The best order of 6 unequal parallel dipoles in a linear harmonic trap

6 classical particles move on the x axis: 1 of kind A (moment q = 2, trap energy x²), 4 of kind B (moment q = 3, trap energy 1.5x²) and 1 of kind C (moment q = 4, trap energy 2x²). A pair at distance r adds qq′/r³. Find the order in the ground state, and enclose its energy E₀.

Bounds, including the cost of other orders, are rounded outwards (lower ones down, upper ones up), and the closest rival's energy down and its slack up. Percentages come from the printed bounds.

Clusters first. Write each trap energy as kx²/2. The k total 18, so Lagrange's identity bounds the trap energy below by Σ_pairs kk′r²/36, and each pair can be minimized alone.
pair | number | energy | best r | minimum
AB | 4 | (1/6)r² + 6/r³ | 2.221 | 1.3698
AC | 1 | (2/9)r² + 8/r³ | 2.221 | 1.8264
BB | 6 | (1/4)r² + 9/r³ | 2.221 | 2.0547
BC | 4 | (1/3)r² + 12/r³ | 2.221 | 2.7396
So E₀ ≥ 30.59. The sum of a triple's three such pair energies has the minimum (certified as below) ABB 6.183 (×6), ACB 7.426 (×4), BBB 8.139 (×4), BCB 9.670 (×6). Each pair lies in 4 triples, and dividing the total by 4 gives E₀ ≥ 39.34. The 15 clusters of 4, divided by 6, give 47.88. The 6 clusters of 5, divided by 4, give 55.73.

In a fixed order each pair energy is convex in x′ − x, so it lies above its tangent at trial positions, a constant force 3qq′/r⁴. The particles then decouple. With G the net force on one from the others, minimizing kx²/2 − Gx gives E ≥ E_trial − Σ (kx − G)²/(2k) for that whole order. Take ABBCBB at −3.416, −2.113, −0.875, 0.395, 1.696, 3.042. For each later particle, a row gives the distance, the pair energy and the force on that particle.
A₁ | 1.303, 2.71218, 6.244 | 2.541, 0.36571, 0.432 | 3.811, 0.14454, 0.114 | 5.112, 0.04491, 0.026 | 6.458, 0.02228, 0.01
B₂ | 1.238, 4.7433, 11.494 | 2.508, 0.76067, 0.91 | 3.809, 0.16286, 0.128 | 5.155, 0.0657, 0.038
B₃ | 1.27, 5.85828, 13.838 | 2.571, 0.52959, 0.618 | 3.917, 0.14976, 0.115
C₄ | 1.301, 5.44941, 12.566 | 2.647, 0.64702, 0.733
B₅ | 1.346, 3.69069, 8.226
particle | G | kx | slack
A₁ | −6.826 | −6.832 | 9.0×10⁻⁶
B₂ | −6.326 | −6.339 | 2.8×10⁻⁵
B₃ | −2.645 | −2.625 | 6.7×10⁻⁵
C₄ | 1.563 | 1.58 | 3.6×10⁻⁵
B₅ | 5.112 | 5.088 | 9.6×10⁻⁵
B₆ | 9.122 | 9.126 | 2.7×10⁻⁶
The rows' pair energies sum to 3.28962 + 5.73253 + 6.53763 + 6.09643 + 3.69069, and the trap adds 38.02197. The minimum for ABBCBB is therefore in [63.3686, 63.3689].

trial for ABBCBB | lower | upper | gap/E₀
equal spacing 1.3 from −3.45, matched to the equilibrium | 61.5 | 63.6 | 3.3%
equilibrium rounded to 0.1 | 60.8 | 63.5 | 4.3%
equilibrium rounded to 0.01 | 63.25 | 63.38 | 0.21%
equilibrium rounded to 0.001 | 63.36860 | 63.36885 | 0.00039%
Measured from the final upper bound, the cluster bounds leave 52%, 38%, 24% and 12%.

The closest rival, ABCBBB, taken at −3.382, −2.074, −0.747, 0.52, 1.733, 3.073, has the unbalanced forces 0.002, −0.001, 0.005, −0.023, 0.005, 0.009, so it can't go below its energy less its slack, 63.474 − 0.001 = 63.473. Certifying all 15 orders (up to reflection) at their equilibria, in interval arithmetic, took 0.02 s.
rank | order | spacings | E, at least
1 | ABBCBB | 1.30, 1.24, 1.27, 1.30, 1.35 | 63.36884
2 | ABCBBB | 1.31, 1.33, 1.27, 1.21, 1.34 | 63.474
3 | ABBBCB | 1.30, 1.23, 1.18, 1.28, 1.44 | 63.983
4 | ACBBBB | 1.40, 1.30, 1.18, 1.21, 1.34 | 64.295
5 | BABCBB | 1.21, 1.12, 1.26, 1.30, 1.34 | 64.85
6 | BACBBB | 1.22, 1.20, 1.26, 1.21, 1.34 | 64.88
7 | ABBBBC | 1.30, 1.23, 1.18, 1.19, 1.37 | 65.44
8 | BBACBB | 1.33, 1.10, 1.15, 1.29, 1.34 | 65.45
9 | BABBCB | 1.21, 1.12, 1.18, 1.28, 1.44 | 65.48
10 | BBABCB | 1.33, 1.09, 1.07, 1.27, 1.44 | 66.16
11 | BBBACB | 1.33, 1.20, 1.07, 1.16, 1.43 | 66.16
12 | BABBBC | 1.21, 1.11, 1.17, 1.19, 1.37 | 66.95
13 | BBBBAC | 1.33, 1.20, 1.17, 1.09, 1.24 | 67.16
14 | BBABBC | 1.33, 1.09, 1.06, 1.18, 1.37 | 67.65
15 | BBBABC | 1.33, 1.20, 1.06, 1.08, 1.36 | 67.73
The first equilibrium's energy is at most 63.36885. So 63.36884 ≤ E₀ ≤ 63.36885, and the ground state is ABBCBB. Any inequivalent order costs at least 0.10 more, about 0.16% of E₀.